Electrons at fillings 1/6, 3/10 and 4/9 of the n = 3 Landau level, with softened Coulomb repulsion

Spin-polarized electrons on the infinite plane are confined to the n = 3 Landau level, with ν particles per flux quantum. Lengths are in magnetic lengths ℓ, and energies in e²/ℓ. The Coulomb law is softened over a length 2. The pair potential is v(r) = 1/√(r² + 4), with transform v̂(k) = 2π exp(−2k)/k. The level's form factor is F = 1 − (3/2)x + (3/8)x² − (1/48)x³, with x = k². We bound ε, the least interaction energy per particle less the uniform mean field, in this projected model.

Bounds are rounded outwards: lower ones and their terms down, and upper ones (the trial states' energies) up. Gaps and percentages come from the printed numbers.

The guiding centres Rⱼ have a structure factor s = ⟨|Σⱼ exp(ik·Rⱼ)|²⟩/N ≥ 0, averaged over angles and without the mean density's peak. Write x = k² and [f] = ∫s f exp(−x/2) dx. A particle has on average aₘ = 2ν − 2(−1)ᵐ + [Lₘ] ≥ 0 partners of relative angular momentum m, with Laguerre's Lₘ(x). The statistics make aₘ = 0 for even m. With U = (1 − (3/2)x + (3/8)x² − (1/48)x³)² v̂/(4π), ε = ε₀ + [U]/2, where ε₀ = −½∫U exp(−x/2) dx = −0.13936, rounded down. Since s ≥ 0, any W ≤ U has [W] ≤ [U]. A certificate is a W whose moment the constraints bound from below. Interval arithmetic proves each inequality for all x > 0.

Those are the pair constraints. For three-fermion operators O, ⟨O†O + OO†⟩ ≥ 0 gives matrix conditions on the same unknowns. T2 is for a pair with odd m and a hole with angular momentum j about it, up to some m + j. Its diagonal is aₘ/4 + [ψ] ≥ 1, where ψ = 2(i!/(i + l)!) xˡ Lᵢ⁽ˡ⁾(x)² exp(−x/2), i = min(m, j) and l = |m − j|. T1 is for three particles, up to some total angular momentum, and starts with 3a₁ + a₃ ≥ 16 − 16/(3ν).

ν = 1/6.
W = 0.00088L₀ − 0.00009L₂ + 0.00027L₃ + 0.00044L₄ + 0.00052L₅ + 0.00035L₆ + 0.00018L₇ = 0.00255 − 0.00835x + 0.01759x²/2 − 0.02053x³/6 + 0.01459x⁴/24 − 0.0064x⁵/120 + 0.00161x⁶/720 − 0.00018x⁷/5040 ≤ U

x | 0.5 | 0.8 | 2 | 3.9 | 7 | 9.7 | 15
U | 0.02001 | 0.00008 | 0.00929 | 0.00071 | 0.00284 | 0.00234 | 0.00309
W | 0.00018 | −0.00002 | 0.00182 | 0.00068 | −0.00168 | 0.00219 | −0.04759

So [W] = 0.00122 − 0.0051ν + 0.00027a₃ + 0.00052a₅ + 0.00018a₇, and ε ≥ −0.13936 + 0.00018 = −0.13918.

ν = 3/10. No short certificate was found that gains much.

ν = 4/9. No short certificate was found that gains much.

Upper bounds come from Hartree–Fock states. Uniform occupation gives νε₀, and each density wave adds its direct energy less its exchange.

State | ν = 1/6 | ν = 3/10 | ν = 4/9
uniform occupation | −0.0232 | −0.0418 | −0.0619
stripes | −0.1225 (period 7.6) | −0.1296 (period 7.3) | −0.1328 (period 7.2)
triangular Wigner crystal | −0.1317 | −0.1314 | −0.1330
triangular crystal of 2-particle bubbles | −0.1306 | −0.1330 | −0.1322
triangular crystal of 3-particle bubbles | −0.1140 | −0.1338 | −0.1337
triangular crystal of 4-particle bubbles | −0.0877 | −0.1291 | −0.1344
triangular crystal of 5-particle bubbles | – | −0.1195 | −0.1334

Optimized lower bounds follow, first from the pair constraints up to a given m, and last with one group of them left out.

Constraints | ν = 1/6 | ν = 3/10 | ν = 4/9 | Time
s ≥ 0 alone | −0.1394 | −0.1394 | −0.1394 | –
m ≤ 1 | −0.1394 | −0.1394 | −0.1394 | 0.1 s
m ≤ 3 | −0.1394 | −0.1394 | −0.1394 | 0.08 s
m ≤ 5 | −0.1394 | −0.1394 | −0.1394 | 0.05 s
m ≤ 7 | −0.1392 | −0.1394 | −0.1394 | 0.1 s
m ≤ 11 | −0.1384 | −0.1393 | −0.1394 | 0.1 s
m ≤ 15 | −0.1384 | −0.1393 | −0.1394 | 0.2 s
m ≤ 19 | −0.1384 | −0.1393 | −0.1394 | 0.2 s
pairs and T1 to 15 | −0.1384 | −0.1393 | −0.1393 | 0.4 s
pairs and T2 to 4 | −0.1384 | −0.1393 | −0.1394 | 0.2 s
pairs and T2 to 10 | −0.1384 | −0.1390 | −0.1390 | 0.6 s
pairs and T1 to 15 and T2 to 16 | −0.1383 | −0.1388 | −0.1389 | 1.4 s
m ≤ 19 without the statistics' zeros | −0.1384 | −0.1393 | −0.1394 | –
m ≤ 19 without aₘ ≥ 0 | −0.1394 | −0.1394 | −0.1394 | –

With gaps relative to the best trial state's gain over uniform occupation:
At ν = 1/6, −0.1383 ≤ ε ≤ −0.1317 (6.1%); T1 and T2 close 1.5% of the gap that pairs leave.
At ν = 3/10, −0.1388 ≤ ε ≤ −0.1338 (5.4%); T1 and T2 close 9.1% of the gap that pairs leave.
At ν = 4/9, −0.1389 ≤ ε ≤ −0.1344 (6.2%); T1 and T2 close 10% of the gap that pairs leave.

The first amplitudes at the relaxations' optima are uncertified, and 0 means under 0.0005. They're left out for ν = 3/10 and ν = 4/9.

m | 1 | 3 | 5 | 7
pseudopotential Vₘ | 0.246 | 0.219 | 0.198 | 0.179
ν = 1/6: aₘ with pair constraints | 0.47 | 0 | 0 | 0
with T1 and T2 | 0.47 | 0 | 0 | 0
in the best trial state | 0.002 | 0.05 | 0.29 | 0.81